Extinction rate of an epidemic with a latent stage

Each site of an infinite chain is empty (0) or holds a particle (exposed, E, or infectious, I). Strings of adjacent sites change as follows:
I → 0 at rate 1
E → I at rate 0.5
I0 → IE and 0I → EI at rate 0.5 each
Bound the gap α above the empty state: the supremum of the rates at which the mean particle number decays exponentially from every finite start.

Bounds are rounded outwards (lower ones down, upper ones up). The percentage width comes from the printed bounds.

Let [w] count the occurrences of a pattern w, with * for any site, and let a prime denote the expected rate of change. Empty sites can be eliminated, as in [E0] = [E] − [EE] − [EI]. Then
[E]′ = −0.5[E] + [I] − 0.5[EI] − 0.5[IE] − [II]
[I]′ = 0.5[E] − [I]
[EE]′ = −[EE] + 0.5[E*I] − 0.5[EEI] − 0.5[EII] + 0.5[I*E] − 0.5[IEE] − 0.5[IIE]
[EI]′ = 0.5[I] + 0.5[EE] − 2[EI] − 0.5[II] + 0.5[I*I] − 0.5[IEI] − 0.5[III]
[IE]′ = 0.5[I] + 0.5[EE] − 2[IE] − 0.5[II] + 0.5[I*I] − 0.5[IEI] − 0.5[III]
[II]′ = 0.5[EI] + 0.5[IE] − 2[II]

Lower bounds. These equations need not close. It is enough to find a combination F, at least a multiple of the particle number, with F′ ≤ −γF in every finite configuration; then α ≥ γ.
- F = [E] + [I] has F′ = −0.5[EI] − 0.5[IE] − [II]. On the configurations E, I, EE, EI, IE, II, −F′/F is 0, 0, 0, 0.25, 0.25, 0.50. In general −F′ = 0.5[EI] + 0.5[IE] + [II] ≥ 0, which does not show decay.
- F = 20[E] + 15[I] − 8[EE] − 7[EI] − 7[IE] − 7[II] = 12[E] + 8[I] + 7[0E] + 7[0I] + [E0] + [EI] has F′ = −2.5[E] − 2[I] + [EE] + 0.5[EI] + 0.5[IE] + [II] − 4[E*I] + 4[EEI] + 4[EII] − 4[I*E] − 7[I*I] + 4[IEE] + 7[IEI] + 4[IIE] + 7[III]. On the configurations E, I, EE, EI, IE, II, −F′/F is 0.13, 0.13, 0.13, 0.14, 0.14, 0.13. In general −F′ − 0.12F = 0.06[E] + 0.04[I] + 0.16[0I] + 0.04[E0] + 0.54[EI] + 0.34[IE] + 4[E0I] + 4[I0E] + 7[I0I] ≥ 0, so α ≥ 0.12.

Upper bounds. Ending the process once its particles span more than 2 sites only speeds the decay. The shapes E, I, EE, EI, IE, II then have the generator G = [[−0.5,0.5,0,0,0,0], [0,−2,0,0.5,0.5,0], [0,0,−1,0.5,0.5,0], [1,0,0,−2,0,0.5], [1,0,0,0,−2,0.5], [0,2,0,0,0,−3]]. The vector f = (18, 7, 17, 12, 12, 5) has −Gf = (5.5, 2, 5, 3.5, 3.5, 1) ≤ 0.306f, so α ≤ 0.306. Widths 1, 2, 3, 5, 7 with f optimized give 0.500, 0.302, 0.218, 0.164, 0.1502 (the last in 1 s).

An F with F′ ≥ −γF likewise gives α ≤ γ. Linear programs over the patterns up to each length, verified in integers, give:
length | α ≥ | α ≤ | seconds
1 | none | 1.00 | 0.2
2 | 0.131 | 0.232 | 0.2
3 | 0.1426 | 0.179 | 0.2
4 | 0.1446 | 0.161 | 0.6
5 | 0.1450 | 0.1526 | 5

So 0.1450 ≤ α ≤ 0.1502, a width of 3.5% of the upper bound. Of the lengths tried, 2 is the first to prove exponential extinction.